Three-index conditions on a few orbitals: HPF⁺ with P–F at 3.1 Å, (10e, 8o)

The model geometry is Cs, with these bond lengths in Å: P–F 1.55; P–H 1.44. Angle: H–P–F 97°. From there P–F is set to 3.1 Å, the pieces moving rigidly. H is the Coulomb Hamiltonian of 10 electrons in the 8 natural orbitals of a ¹A′ CASSCF/cc-pVDZ solution, with 7 inner orbitals (6 a′, 1 a″) kept full. This finite model is defined by its integrals in double precision, and its lower bounds say nothing about the continuum.

Orbitals (Cs labels; main atomic weights; outer means beyond the valence shells):
1 (a′): mainly s; P 3s 62%, F 2s 23%
2 (a′): mainly s; F 2s 67%, P 3s 23%
3 (a″): F 2pπ
4 (a′): F 2p
5 (a′): σ(P–F); F 2p 52%, P 3p 48%
6 (a′): σ*(P–F); P 3p 51%, F 2p 49%
7 (a′), 8 (a″): outer F p

The determinant Φ with occupations |22222000⟩ lies at −440.0910 hartree. E is H's lowest singlet eigenvalue, in millihartree (mEh) from there, and −E will be called the correlation energy. On which orbitals must T1 and T2′ be imposed to mend the DQG lower bound?

Energy bounds are rounded outwards (lower ones down, upper ones up). The gaps and percentages that follow come from the printed numbers.

⟨H⟩ is linear in the one- and two-electron density matrices (the moments), so its minimum under conditions that every state obeys is a lower bound, here certified in interval arithmetic. The minimizing moments are called the optimum. With annihilators a, occupations n = a†a and their total N, ⟨B†B⟩ ≥ 0 for any linear combination B of monomials aa (D), a†a† (Q) or a†a (G). For aaa (T1) or a†aa (T2), the three-electron terms cancel in ⟨B†B + BB†⟩ ≥ 0. T2′ is ⟨B†B + CC†⟩ ≥ 0, where C is of type a†aa and B adds single annihilators to it. The moments are spin-invariant, and obey the sum rules ⟨X(N − 10)⟩ = ⟨XS_z⟩ = 0 for X = 1 or a†a.

Full CI (616 ¹A′ functions) gives a state Ψ with the leading weights |22222000⟩ 0.615, |22220200⟩ 0.374, |22112011⟩ 0.0027, |22110211⟩ 0.0019, |22202020⟩ 0.0016, |22022002⟩ 0.0016 and occupations 2.000, 2.000, 1.990, 1.989, 1.244, 0.757, 0.011, 0.010. Ψ proves E ≤ −247.4002 and is numerically exact, so a lower bound's gap to that is its own slack. DQG gives E ≥ −251.76 in 0.3 s, a gap of 4.3598 mEh, or 1.8% of the correlation energy.

Restricted to k orbitals, T1 and T2′ are matrices with one row for each operator, or k(2k² − k + 1) spin-adapted rows. The DQG optimum, with (uncertified) occupations 2.000, 1.999, 1.979, 1.980, 1.260, 0.759, 0.012, 0.012, violates them by over 10⁻⁵ on 3 of the 28 pairs, 25 of the 56 triples and 58 of the 70 quadruples of orbitals. An eigenvalue is the least value of a condition's mean square over B with coefficients of norm 1. Each line below adds the conditions on one of the most violated sets to DQG, or on all sets of a size at once, as separate matrices.
orbitals | rows | lowest eigenvalue | E ≥ | DQG gap closed
{4,7} | 14 | −0.00047 | −251.74 | 0.5%
{3,8} | 14 | −0.00031 | −251.76 | 0%
{3,5,6} | 48 | −0.0012 | −251.72 | 0.9%
{5,6,7} | 48 | −0.0012 | −251.71 | 1.1%
{5,6,8} | 48 | −0.00099 | −251.73 | 0.7%
{4,5,6,7} | 116 | −0.0020 | −251.19 | 13%
{3,5,6,8} | 116 | −0.0016 | −251.22 | 12%
{3,4,5,6} | 116 | −0.0012 | −251.67 | 2.1%
{1,5,6,7} | 116 | −0.0012 | −251.71 | 1.1%
all pairs | 392 | – | −251.71 | 1.1%
all triples | 2688 | – | −251.26 | 11%
all quadruples | 8120 | – | −249.50 | 52%

Now grow the best of those quadruples, 4 [F 2p], 5 [σ(P–F)], 6 [σ*(P–F)] and 7 [outer F p], by adding each time the orbital that exposes the lowest eigenvalue. The DQG optimum violates T1 on the set. For B = a₇↑a₄↓a₄↑ (braces are anticommutators), {B†, B} = n₄↑n₄↓n₇↑ + (1−n₄↑)(1−n₄↓)(1−n₇↑) = 1 − n₄↑ − n₄↓ − n₇↑ + n₄↑n₄↓ + n₄↑n₇↑ + n₄↓n₇↑ has the mean 0.0002 in Ψ, but −0.0005 in that optimum.
The DQG optimum violates T2′ on the set. Take B₁ = a†₆↓a₇↑a₅↑ and B₂ = a†₇↓a₇↑a₄↑.
rounded mean of | Ψ | DQG
{B₁†, B₁} = n₅↑(1−n₆↓)n₇↑ + (1−n₅↑)n₆↓(1−n₇↑) = n₆↓ − n₅↑n₆↓ + n₅↑n₇↑ − n₆↓n₇↑ | 0.3787 | 0.3697
{B₂†, B₂} = n₄↑n₇↑(1−n₇↓) + (1−n₄↑)(1−n₇↑)n₇↓ | 0.0003 | 0.0000
{B₁†, B₂} = −[n₇↑ + (1−n₇↑)]a†₅↑a†₇↓a₆↓a₄↑ = −a†₅↑a†₇↓a₆↓a₄↑ | 0.0054 | 0.0149
In the last column B₂ has a mean square of about zero, which by Cauchy–Schwarz leaves no room for such a cross term. For B = B₁ − 16B₂, ⟨B†B + BB†⟩ = 0.3697 + 256×0.0000 − 32×0.0149 = −0.1071, against 0.2827 in Ψ. With 116 rows on {4,5,6,7} (0.4 s), E ≥ −251.19: 13% of the DQG gap is closed.

Adding orbital 1, 2, 3 or 8 would expose an eigenvalue of −0.00026, −0.00045, −0.0014 or −0.0014, so 8 [outer F p] is next. The previous optimum violates T1 on the enlarged set. Take B₁ = a₈↑a₆↓a₆↑, B₂ = a₈↑a₅↓a₅↑ and B₃ = a₈↑a₆↑a₅↓.
rounded mean of | Ψ | optimum
{B₁†, B₁} = n₆↑n₆↓n₈↑ + (1−n₆↑)(1−n₆↓)(1−n₈↑) = 1 − n₆↑ − n₆↓ − n₈↑ + n₆↑n₆↓ + n₆↑n₈↑ + n₆↓n₈↑ | 0.6204 | 0.6161
{B₂†, B₂} = n₅↑n₅↓n₈↑ + (1−n₅↑)(1−n₅↓)(1−n₈↑) | 0.3786 | 0.3654
{B₃†, B₃} = n₅↓n₆↑n₈↑ + (1−n₅↓)(1−n₆↑)(1−n₈↑) | 0.0002 | 0.0002
{B₁†, B₂} = [n₈↑ + (1−n₈↑)]a†₆↑a†₆↓a₅↓a₅↑ = a†₆↑a†₆↓a₅↓a₅↑ | −0.4844 | −0.4739
{B₁†, B₃} = −[n₆↑n₈↑ − (1−n₆↑)(1−n₈↑)]a†₆↓a₅↓ = (1 − n₆↑ − n₈↑)a†₆↓a₅↓ | 0.0003 | −0.0009
{B₂†, B₃} = −[n₅↓n₈↑ − (1−n₅↓)(1−n₈↑)]a†₅↑a₆↑ = (1 − n₅↓ − n₈↑)a†₅↑a₆↑ | −0.0002 | −0.0008
For B = 3B₁ + 4B₂ + 6B₃, the last column gives ⟨B†B + BB†⟩ = 9×0.6161 + 16×0.3654 + 36×0.0002 − 24×0.4739 − 36×0.0009 − 48×0.0008 = −0.0459, against 0.0240 in Ψ.
The previous optimum violates T2′ on the enlarged set. Take B₁ = a†₆↓a₇↑a₅↑, B₂ = a†₈↓a₈↑a₄↑ and B₃ = a†₇↓a₇↑a₄↑, with {B₁†, B₂} = 0.
rounded mean of | Ψ | optimum
{B₁†, B₁} = n₅↑(1−n₆↓)n₇↑ + (1−n₅↑)n₆↓(1−n₇↑) = n₆↓ − n₅↑n₆↓ + n₅↑n₇↑ − n₆↓n₇↑ | 0.37870 | 0.37258
{B₂†, B₂} = n₄↑n₈↑(1−n₈↓) + (1−n₄↑)(1−n₈↑)n₈↓ | 0.00300 | 0.00264
{B₃†, B₃} = n₄↑n₇↑(1−n₇↓) + (1−n₄↑)(1−n₇↑)n₇↓ | 0.00029 | 0.00031
{B₁†, B₃} = −[n₇↑ + (1−n₇↑)]a†₅↑a†₇↓a₆↓a₄↑ = −a†₅↑a†₇↓a₆↓a₄↑ | 0.00540 | 0.01029
{B₂†, B₃} = [n₄↑ + (1−n₄↑)]a†₇↓a†₈↑a₈↓a₇↑ = a†₇↓a†₈↑a₈↓a₇↑ | −0.00060 | −0.00093
For B = B₁ − 7B₂ − 22B₃, the last column gives ⟨B†B + BB†⟩ = 0.37258 + 49×0.00264 + 484×0.00031 − 44×0.01029 − 308×0.00093 = −0.08722, against 0.24366 in Ψ. With 230 rows on {4,5,6,7,8} (0.4 s), E ≥ −250.88: 20% of the DQG gap is closed.

Adding orbital 1, 2 or 3 would expose an eigenvalue of −0.00036, −0.00047 or −0.0023, so 3 [F 2pπ] is next. The previous optimum violates T1 on the enlarged set. For B = a₈↑a₃↓a₃↑, {B†, B} = n₃↑n₃↓n₈↑ + (1−n₃↑)(1−n₃↓)(1−n₈↑) = 1 − n₃↑ − n₃↓ − n₈↑ + n₃↑n₃↓ + n₃↑n₈↑ + n₃↓n₈↑ has the mean 0.0002 in Ψ, but −0.0003 in that optimum.
The previous optimum violates T2′ on the enlarged set. Take B₁ = a†₅↓a₈↑a₃↑ and B₂ = a†₆↓a₈↑a₃↑.
rounded mean of | Ψ | optimum
{B₁†, B₁} = n₃↑(1−n₅↓)n₈↑ + (1−n₃↑)n₅↓(1−n₈↑) = n₅↓ − n₃↑n₅↓ + n₃↑n₈↑ − n₅↓n₈↑ | 0.0002 | 0.0025
{B₂†, B₂} = n₃↑(1−n₆↓)n₈↑ + (1−n₃↑)n₆↓(1−n₈↑) | 0.0002 | 0.0017
{B₁†, B₂} = −[n₃↑n₈↑ − (1−n₃↑)(1−n₈↑)]a†₆↓a₅↓ = (1 − n₃↑ − n₈↑)a†₆↓a₅↓ | 0.0000 | 0.0027
In the last column the cross term's size exceeds the Cauchy–Schwarz limit √(0.0025×0.0017) = 0.0021. For B = B₁ − B₂, ⟨B†B + BB†⟩ = 0.0025 + 0.0017 − 2×0.0027 = −0.0012, against 0.0004 in Ψ. With 402 rows on {3,4,5,6,7,8} (0.7 s), E ≥ −248.731: 69% of the DQG gap is closed.

Adding orbital 1 or 2 would expose an eigenvalue of −0.00062 or −0.00073, so 2 [mainly s] is next. With 644 rows on {2,3,4,5,6,7,8} (1.8 s), E ≥ −248.111: 84% of the DQG gap is closed.

Orbital 1 [mainly s] comes last. With 968 rows on {1,2,3,4,5,6,7,8} (4.9 s), E ≥ −247.4875: 98% of the DQG gap is closed, and 0.0873 mEh (0.035% of the correlation energy) is left.

So 6 of the 8 orbitals, with 42% of the rows, bring 71% of what all 8 gain.